Free energy of the lattice gas on the trellis lattice with two types of bond

The infinite trellis lattice has sites A and B in each cell (x,y). With a bare letter meaning cell 0, the bonds of type 1 are the translates of A–B, A–B(−1,0) and A–B(0,−1); those of type 2 are the translates of A–A(1,0) and B–B(1,0). Each site holds n = 0 or 1 particles. The Boltzmann weight has a factor (1/2)^(nᵢnⱼ) for each bond of type 1 and (5/4)^(nᵢnⱼ) for each bond of type 2. Z sums these weights on a box of N sites with free boundaries. Bound p = lim (ln Z)/N, which is −βf per site.

Bounds are rounded outwards (lower ones down, upper ones up). Gaps and percentages come from the printed numbers.

Give the states 0, 1 independent probabilities (7/11, 4/11) on every site. By Gibbs–Bogoliubov, p is at least any state's entropy plus its mean log weight, here 0.6555 + (24/121) ln(1/2) + (16/121) ln(5/4), so p ≥ 0.5475.

Order the sites by y, then x, then letter, and write the weight as a product of one factor W per site, which depends on that site and on a few earlier ones, its shield. Summing over the last site turns its W into a number R(shield), and so on backwards, so each site multiplies Z by between min R and max R. Moving a positive factor from some sites in one W to their translates in another leaves p unchanged, and can make R more even. Each site is numbered 0, and its shield 1, 2, … is the first k of its list, but always includes those before the semicolon, with which it interacts.
A: B(−1,0), A(−1,0), B(0,−1); B(1,−1), B(2,−1), B(3,−1), B(−2,0), B(4,−1), B(−3,0), B(5,−1)
B: A, B(−1,0); B(1,−1), B(2,−1), B(3,−1), B(−2,0), B(4,−1), B(−3,0), B(5,−1), B(−4,0)

With nothing moved, only the sites that interact with site 0 matter.
A: W = (1/2)^(n₀n₁ + n₀n₃) · (5/4)^(n₀n₂), so R(000) = 2, R(001) = R(100) = 1 + 1/2 = 3/2, R(010) = 1 + 5/4 = 9/4, R(011) = R(110) = 1 + 5/8 = 13/8, R(101) = 1 + 1/4 = 5/4, R(111) = 1 + 5/16 = 21/16.
B: W = (1/2)^(n₀n₁) · (5/4)^(n₀n₂), so R(00) = 2, R(01) = 1 + 5/4 = 9/4, R(10) = 1 + 1/2 = 3/2, R(11) = 1 + 5/8 = 13/8.
Hence 5/4 × 3/2 ≤ e^(2p) ≤ 9/4 × 9/4, and 0.314 ≤ p ≤ 0.811.

At k = 2, move factors from 2 of A to 0 of A; 1 of A to 0 of B; 3 of A to 0 of B; 1 of B to 0 of A; 2 of B to 0 of B and 1,2 of B to 0,1 of A.
A: W = (1/2)^(n₀n₁ + n₀n₃) · (5/4)^(n₀n₂) · (44/41)^(n₀ − n₂) · (33/26)^n₁ · (39/31)^n₃ · (35/44)^n₀ · (28/29)^(n₀n₁), so R(000) = 1.854, R(001) = 1.795, R(010) = 0.932 + 0.994 = 1.926, R(011) = 1.798, R(100) = 1.792, R(101) = 1.926, R(110) = 1.183 + 0.609 = 1.792, R(111) = 1.871.
B: W = (1/2)^(n₀n₁) · (5/4)^(n₀n₂) · (26/33)^n₀ · (31/39)^n₀ · (44/35)^n₁ · (43/39)^(n₀ − n₂) · (29/28)^(n₁n₂), so R(00) = 1 + 0.690 = 1.690, R(01) = 0.907 + 0.783 = 1.690, R(10) = 1.257 + 0.434 = 1.691, R(11) = 1.181 + 0.510 = 1.691.
Hence, rounding outwards, 1.791 × 1.689 ≤ e^(2p) ≤ 1.927 × 1.692, and 0.553 ≤ p ≤ 0.591.

Next, arbitrary moved factors are optimized for each side separately, the lower one by a local search. The upper bound is then the Markov entropy decomposition, which replaces the entropy per site by that of a site given its shield. Gaps are relative to Δ = p − 0.4890, the gain over uniformly random states, which is 0.0801 at the midpoint of the best bounds.
k | shield states | p ≥ | p ≤ | gap/Δ | time
2 | 12 | 0.559 | 0.583 | 30% | 0.1 s
3 | 16 | 0.5630 | 0.5730 | 12% | 0.1 s
4 | 32 | 0.56852 | 0.56948 | 1.2% | 0.1 s
5 | 64 | 0.56901 | 0.56919 | 0.22% | 0.2 s
6 | 128 | 0.569071 | 0.569117 | 0.057% | 0.2 s
7 | 256 | 0.569085 | 0.569104 | 0.024% | 0.3 s
8 | 512 | 0.5690916 | 0.5690964 | 0.0060% | 0.5 s
9 | 1,024 | 0.5690931 | 0.5690950 | 0.0024% | 2 s
10 | 2,048 | 0.56909379 | 0.56909430 | 0.00064% | 8 s

Adding B(1,−1) for A and B(2,−1) for B at k = 4 divides the gap by 10, while adding B(1,−1) for B at k = 3 removes 58% of it. The Bethe approximation, 0.5677, lies 1.7% of Δ below the best lower bound. At k = 8, the upper bound is 0.811 with nothing moved, 0.5867 with one-site factors, 0.569413 with pairs, 0.5691014 with triples and 0.5690964 with four-site factors, as with all factors.

The local distribution that attains the k = 10 upper bound has, uncertified, ⟨nᵢnⱼ⟩ = 0.096 on type 1, ⟨nᵢnⱼ⟩ = 0.154 on type 2 and ⟨nᵢ⟩ = 0.368, against 0.132, 0.132 and 0.364 in the product state. With an added weight w^(nᵢ) for each site, w = 500/501 gives p ≤ 0.56836024 and w = 501/500 gives p ≤ 0.56982899. As p is convex in ln w, with slope ⟨nᵢ⟩, chords to p ≥ 0.56909379 prove 0.36714 ≤ ⟨nᵢ⟩ ≤ 0.36797, averaged over sites.